Young-diagram inequalities for the SU(4) J₁–J₂–J₃ chain

For each n ∈ ℤ, the site aₙ has four states (colours), P swaps two sites, and

H = Σₙ [2 P(aₙ, aₙ₊₁) − P(aₙ, aₙ₊₂) + 4 P(aₙ, aₙ₊₃)].

Bound the ground-state energy per site, e, in exact rationals.

Bounds are rounded outwards (lower ones down, upper ones up), but values after ≈ are rounded to the nearest. The gap and percentages come from the printed bounds.

Averaged over n, let x = ⟨P(aₙ, aₙ₊₁)⟩, y = ⟨P(aₙ, aₙ₊₂)⟩ and z = ⟨P(aₙ, aₙ₊₃)⟩, so that e = 2x − y + 4z. A block here is two groups of sites, with one coupling inside each and one between them. The sum P(A) of all swaps in a group equals Σ(column − row) over the boxes of its Young diagram, which has at most four rows and is written by row lengths. The swaps across are P(A; B) = P(A ∪ B) − P(A) − P(B), and α⊗β → γ gives the diagrams of A, B and A ∪ B. A block's lowest level is a linear inequality on the means, and a linear program combines these.

Single bonds give x ≥ −1, y ≤ 1 and z ≥ −1, so e ≥ −2 − 1 − 4 = −7.

Blocks of three sites:
- 2P(a₂, a₄; a₁) − P(a₂, a₄) is least for [11]⊗[1] → [111], at 2(−3 + 1) − (−1) = −3, tied with [2]⊗[1] → [21], so 2x − y + 2z ≥ −3 (the last optimum had −5).
Then e = (2x − y + 2z) + 2z ≥ −3 − 2 = −5. An optimal point is x = 0, y = 1, z = −1. Such blocks of four, five or six gain nothing in x, y and z alone.

Bring in the uncoupled p = ⟨P(aₙ, aₙ₊₄)⟩, q = ⟨P(aₙ, aₙ₊₅)⟩ and r = ⟨P(aₙ, aₙ₊₆)⟩, which must cancel in the end:
- 4P(a₁, a₃, a₅, a₇; a₄) − P(a₁, a₃, a₅, a₇) is least for [211]⊗[1] → [2111], at 4(−5 + 2) − (−2) = −10, tied with [31]⊗[1] → [311] and [4]⊗[1] → [41], so 8x − 3y + 8z − 2p − r ≥ −10.
- 2P(a₁, a₅, a₇; a₂, a₄) − P(a₂, a₄) is least for [111]⊗[2] → [2111], at 2(−5 + 3 − 1) − 1 = −7, tied with [21]⊗[11] → [2111] and [21]⊗[2] → [221], so 4x − y + 6z + 2q ≥ −7.
- 3P(a₂, a₄, a₇; a₁) − P(a₂, a₄, a₇) is least for [111]⊗[1] → [1111], at 3(−6 + 3) − (−3) = −6, tied with [21]⊗[1] → [211] and [3]⊗[1] → [31], so 3x − y + 2z − q + 3r ≥ −6.
- −2P(a₁, a₅; a₃) + P(a₁, a₅) is least for [11]⊗[1] → [21], at −2(0 + 1) + (−1) = −3, tied with [2]⊗[1] → [3], so −4y + p ≥ −3.
- 2P(a₁, a₇; a₄) − P(a₁, a₇) is least for [11]⊗[1] → [111], at 2(−3 + 1) − (−1) = −3, tied with [2]⊗[1] → [21], so 4z − r ≥ −3.
Then e = (37/80)(2x − y + 2z) + (1/40)(8x − 3y + 8z − 2p − r) + (7/80)(4x − y + 6z + 2q) + (7/40)(3x − y + 2z − q + 3r) + (1/20)(−4y + p) + (1/2)(4z − r) ≥ −111/80 − 1/4 − 49/80 − 21/20 − 3/20 − 3/2 = −99/20 = −4.95. An optimal point is x = −7/40, y = 7/10, z = −39/40, p = −1/5, q = 1/8, r = −9/10.

All two-group blocks of up to six among seven consecutive sites, with 6 unknowns, stay at −99/20. The uncoupled p, q and r were picked with hindsight, by trying subsets of the means in this program's certificate.

From above, take products of antisymmetrized blocks. A swap is −1 inside one, and between blocks its mean is the chance of equal colours. Periods of 1, 2, 3 and 4 sites were searched.
- Single sites, repeated every two sites: give colour 1 to a₁ and colour 2 to a₂. Then x = 0, y = 1 and z = 0, so e ≤ −1.
- Pairs, repeated every four sites: antisymmetrize a₁a₄ in colours {1, 2} and a₃a₆ in colours {3, 4}. Then x = (2×0 + 2×1/2)/4 = 1/4, y = 0 and z = (−2×1 + 2×0)/4 = −1/2, so e ≤ −3/2 = −1.5.
- Up to four sites, repeated every four sites: antisymmetrize a₁a₄a₇ in colours {1, 2, 3}; give colour 4 to a₂. Then x = (2×0 + 2×1/3)/4 = 1/6, y = (2×1/3 + 2×0)/4 = 1/6 and z = (−2×1 + 2×0)/4 = −1/2, so e ≤ −11/6 ≈ −1.8333.

Numerically, weighted clusters of 8 sites certify e ≥ −4.243 (4 s), and a matrix-product state of bond dimension 32 certifies e ≤ −2.149 (5 s). The gap between the rational bounds −99/20 and −11/6 is 3.12, about 92% of the best upper bound's depth below the infinite-temperature energy of 1.25.

The matrix-product state has x = −0.092, y = 0.936, z = −0.257, p = 0.904, q = 0.107 and r = 0.877 (uncertified).

With coupling J on the z bonds, e = 2x − y + Jz. Keep to coupled pairs. Other blocks then matter too:
- 2P(a₁, a₃; a₂) − P(a₁, a₃) is least for [11]⊗[1] → [111], at 2(−3 + 1) − (−1) = −3, tied with [2]⊗[1] → [21], so 4x − y ≥ −3.

J | optimal x, y, z | e ≥
0 to 2 | −1/2, 1, −1/2 | −2 − (1/2)J
2 to 8 | −1/3, 1/3, −1 | −1 − J